Certifying the spin gap of a pentagonal prism in the Hubbard model

The 10 sites have one orbital each, and the 15 bonds are 1–2–3–4–5, 6–7–8–9–10, 1–5, 1–6, 2–7, 3–8, 4–9, 5–10 and 6–10. The Hamiltonian is H = −t Σ hᵢⱼ + U Σ nᵢ↑nᵢ↓, where hᵢⱼ = Σσ (c†ᵢσ cⱼσ + h.c.) hops along a bond. Here t = 1 and U = 1, so energies are in units of t.

For five electrons in this finite lattice model, E(S) is the lowest energy with total spin S. Which spin lies lowest, and by how much?

Bounds are rounded outwards (lower ones down, upper ones up). Gaps and percentages come from the rounded numbers.

The one-electron levels are −3, −1.618 (twice), −1, 0.382 (twice), 0.618 (twice) and 2.618 (twice), so five free electrons leave an open shell, with three in the two orbitals at −1.618.

S | multiplets | free electrons | E(S) ≤ (Lanczos vector)
1/2 | 3,300 | −10.85 | −10.329
3/2 | 1,848 | −10.24 | −9.875
5/2 | 252 | −6.85 | −6.854

The trial states suggest Δ = E(3/2) − E(1/2) ≈ 0.454, but a positive lower bound on Δ needs a lower bound on E(3/2) above −10.329. We minimize ⟨H⟩ over moments for which ⟨A†B⟩ is a positive semidefinite matrix, and verify the dual solution in interval arithmetic. The sector enters as ⟨A†Z⟩ = 0 for Z = Σnᵢ − 5 and the total Sᶻ − S and S⁺, which annihilate a multiplet's top state. Operators that lead to an impossible sector are set to annihilate the state. Moments are averaged over the 20 permutations of the sites that preserve H. Rung 0 draws A and B from 1, cᵢσ, nᵢ, nᵢ↑nᵢ↓, cᵢ↑cᵢ↓ and the spins Sᵢ, and each later rung adds a family, all together with adjoints, spin-rotated images and i ↔ j.

rung | added | moments | seconds | E(1/2) ≥ | E(3/2) ≥ | Δ ≥ | Δ ≤
0 | – | 53 and 53 | 0.1 | −10.855 | −10.237 | 0.092 | 0.980
1 | nᵢ↓cᵢ↑ on the 10 sites | 73 and 73 | 0.2 | −10.563 | −9.915 | 0.414 | 0.688
2 | Sᶻᵢcⱼ↑ + S⁻ᵢcⱼ↓ on the 15 bonds | 179 and 179 | 0.6 | −10.447 | −9.899 | 0.430 | 0.572
3 | Sᶻᵢcₖ↑ + S⁻ᵢcₖ↓ on the 20 pairs i, k two bonds apart | 439 and 439 | 2.6 | −10.399 | −9.888 | 0.441 | 0.524
4 | c†ⱼ↓cᵢ↑cᵢ↓ on the 15 bonds | 681 and 681 | 4.5 | −10.387 | −9.886 | 0.443 | 0.512
5 | c†c and cc on all 45 pairs (the D, Q and G conditions) | 1003 and 1003 | 13 | −10.338 | −9.876 | 0.453 | 0.463
6 | nᵢcⱼ↑ on the 15 bonds | 1280 and 1280 | 22 | −10.337 | −9.876 | 0.453 | 0.462

Rung 0 is the first to prove Δ > 0, and the last bracket is 2.0% as wide as the expected gap. For the other spins, a certified diagonalization gives E(5/2) ≥ −6.855. So the ground state is a doublet, and these bounds put every other spin at least 0.453 higher. The differences of each rung's two lower bounds, 0.648, 0.548, 0.511, 0.501, 0.462 and 0.461 from rung 1 on, are only estimates. At rung 6, a rotation-invariant mixture with only ⟨S²⟩ ≥ 15/4 has 587 moments and gives E(3/2) ≥ −9.887, a loss of 0.011. Keeping Sᶻ = 3/2 but dropping the condition on S⁺ gives −9.876, with no loss at these digits.

Some uncertified moments at rung 6, beside the symmetry-averaged trial states', are:

moment | S = 1/2, optimum | S = 1/2, trial | S = 3/2, optimum | S = 3/2, trial
⟨Sᶻ₁⟩ | 0.050 | 0.050 | 0.150 | 0.150
⟨h₁₂⟩ | 0.584 | 0.584 | 0.721 | 0.721
⟨h₁₆⟩ | 0.987 | 0.989 | 0.598 | 0.598
electrons per orbital at −3.000 | 1.990 | 1.991 | 1.991 | 1.991
electrons per orbital at −1.618 | 1.484 | 1.487 | 1.000 | 1.000
electrons per orbital at −1.000 | 0.020 | 0.016 | 0.998 | 0.998
electrons per orbital at 0.382 | 0.004 | 0.004 | 0.003 | 0.003
electrons per orbital at 0.618 | 0.004 | 0.003 | 0.002 | 0.002

For other values of U the first rungs give these lower bounds on Δ.

U | E(1/2) ≤ | E(3/2) ≤ | difference | rung 1 | rung 2 | rung 3 | rung 4 | rung 5 | rung 6
−8 | −20.972 | −15.760 | 5.212 | 4.242 | 4.403 | 4.585 | 4.711 | 5.201 | 5.202
−2 | −12.412 | −11.208 | 1.204 | 1.015 | 1.080 | 1.126 | 1.147 | 1.203 | 1.203
2 | −9.930 | −9.587 | 0.343 | 0.222 | 0.270 | 0.306 | 0.310 | 0.342 | 0.342
4 | −9.387 | −9.175 | 0.212 | −0.076 | 0.030 | 0.114 | 0.124 | 0.210 | 0.210
8 | −8.822 | −8.729 | 0.093 | −0.418 | −0.239 | −0.103 | −0.088 | 0.089 | 0.089
16 | −8.380 | −8.377 | 0.003 | −0.693 | −0.455 | −0.293 | −0.274 | −0.005 | −0.005